The best order of 6 unequal inverse-square repellers in a linear harmonic trap

6 classical particles move on the x axis: 1 of kind A (charge q = 1, trap energy 0.5x²), 3 of kind B (charge q = 3, trap energy 1.5x²) and 2 of kind C (charge q = 4, trap energy 2x²). A pair at distance r adds qq′/r². Find the order in the ground state, and enclose its energy E₀.

Bounds, including the cost of other orders, are rounded outwards (lower ones down, upper ones up) after allowing for numerical error, which can move even a round value, and the closest rival's energy is rounded down and its slack up. Percentages come from the printed bounds.

Clusters first. Write each trap energy as kx²/2. The k total 18, so Lagrange's identity bounds the trap energy below by Σ_pairs kk′r²/36, and each pair can be minimized alone.
pair | number | energy | best r | minimum
AB | 3 | (1/12)r² + 3/r² | 2.449 | 1.0000
AC | 2 | (1/9)r² + 4/r² | 2.449 | 1.3333
BB | 3 | (1/4)r² + 9/r² | 2.449 | 3.0000
BC | 6 | (1/3)r² + 12/r² | 2.449 | 4.0000
CC | 1 | (4/9)r² + 16/r² | 2.449 | 5.3333
So E₀ ≥ 43.99. The sum of a triple's three such pair energies has the minimum (certified as below) ABB 5.780 (×3), ACB 7.172 (×6), ACC 9.065 (×1), BBB 11.023 (×1), BCB 13.229 (×6), BCC 16.164 (×3). Each pair lies in 4 triples, and dividing the total by 4 gives E₀ ≥ 52.08. The 15 clusters of 4, divided by 6, give 59.24. The 6 clusters of 5, divided by 4, give 65.70.

In a fixed order each pair energy is convex in x′ − x, so it lies above its tangent at trial positions, a constant force 2qq′/r³. The particles then decouple. With G the net force on one from the others, minimizing kx²/2 − Gx gives E ≥ E_trial − Σ (kx − G)²/(2k) for that whole order. Take ABCCBB at −3.69, −2.45, −1.06, 0.33, 1.64, 3. For each later particle, a row gives the distance, the pair energy and the force on that particle.
A₁ | 1.24, 1.951, 3.147 | 2.63, 0.578, 0.44 | 4.02, 0.248, 0.123 | 5.33, 0.106, 0.04 | 6.69, 0.067, 0.02
B₂ | 1.39, 6.211, 8.936 | 2.78, 1.553, 1.117 | 4.09, 0.538, 0.263 | 5.45, 0.303, 0.111
C₃ | 1.39, 8.281, 11.915 | 2.7, 1.646, 1.219 | 4.06, 0.728, 0.359
C₄ | 1.31, 6.993, 10.676 | 2.67, 1.683, 1.261
B₅ | 1.36, 4.866, 7.156
particle | G | kx | slack
A₁ | −3.77 | −3.69 | 0.0032
B₂ | −7.28 | −7.35 | 0.00082
C₃ | −4.117 | −4.24 | 0.0019
C₄ | 1.218 | 1.32 | 0.0013
B₅ | 5.042 | 4.92 | 0.0025
B₆ | 8.907 | 9 | 0.0014
The rows' pair energies sum to 2.95 + 8.605 + 10.655 + 8.676 + 4.866, and the trap adds 35.811. The minimum for ABCCBB is therefore in [71.551, 71.563].

trial for ABCCBB | lower | upper | gap/E₀
equal spacing 1.3 from −3.65, matched to the equilibrium | 68.9 | 72.0 | 4.3%
equilibrium rounded to 0.1 | 69.3 | 71.7 | 3.4%
equilibrium rounded to 0.01 | 71.551 | 71.563 | 0.017%
equilibrium rounded to 0.001 | 71.561489 | 71.561537 | 6.7×10⁻⁵%
Measured from the final upper bound, the cluster bounds leave 39%, 27%, 17% and 8.2%.

The closest rival, ABBCCB, taken at −3.74, −2.5, −1.23, 0.06, 1.46, 2.94, has the unbalanced forces −0.009, −0.069, 0.196, −0.15, 0.095, −0.032, so it can't go below its energy less its slack, 71.749 − 0.012 = 71.737. Certifying all 30 orders (up to reflection) at their equilibria, in interval arithmetic, took 0.02 s. The table has the lowest 14 and the highest two.
rank | order | spacings | E, at least
1 | ABCCBB | 1.25, 1.39, 1.39, 1.31, 1.35 | 71.561533
2 | ABBCCB | 1.24, 1.27, 1.29, 1.40, 1.48 | 71.748
3 | ABCBCB | 1.25, 1.39, 1.28, 1.29, 1.47 | 71.920
4 | ACBCBB | 1.37, 1.35, 1.28, 1.31, 1.35 | 72.254
5 | ACCBBB | 1.37, 1.46, 1.27, 1.20, 1.34 | 72.383
6 | ACBBCB | 1.36, 1.34, 1.17, 1.28, 1.47 | 72.66
7 | ABBCBC | 1.24, 1.27, 1.28, 1.29, 1.40 | 72.73
8 | ABCBBC | 1.25, 1.38, 1.27, 1.18, 1.40 | 72.95
9 | ABBBCC | 1.24, 1.26, 1.18, 1.27, 1.52 | 73.03
10 | BACCBB | 1.02, 1.04, 1.38, 1.31, 1.35 | 73.05
11 | BABCCB | 1.00, 0.94, 1.27, 1.40, 1.48 | 73.35
12 | BACBCB | 1.02, 1.04, 1.27, 1.29, 1.47 | 73.42
13 | ACBBBC | 1.36, 1.33, 1.16, 1.18, 1.39 | 73.70
14 | BBCACB | 1.35, 1.30, 0.96, 0.98, 1.46 | 73.86
29 | CABBBC | 1.05, 0.91, 1.15, 1.17, 1.39 | 76.03
30 | CBABBC | 1.37, 0.87, 0.86, 1.16, 1.38 | 76.65
The first equilibrium's energy is at most 71.561534. So 71.561533 ≤ E₀ ≤ 71.561534, and the ground state is ABCCBB. Any inequivalent order costs at least 0.18 more, about 0.25% of E₀.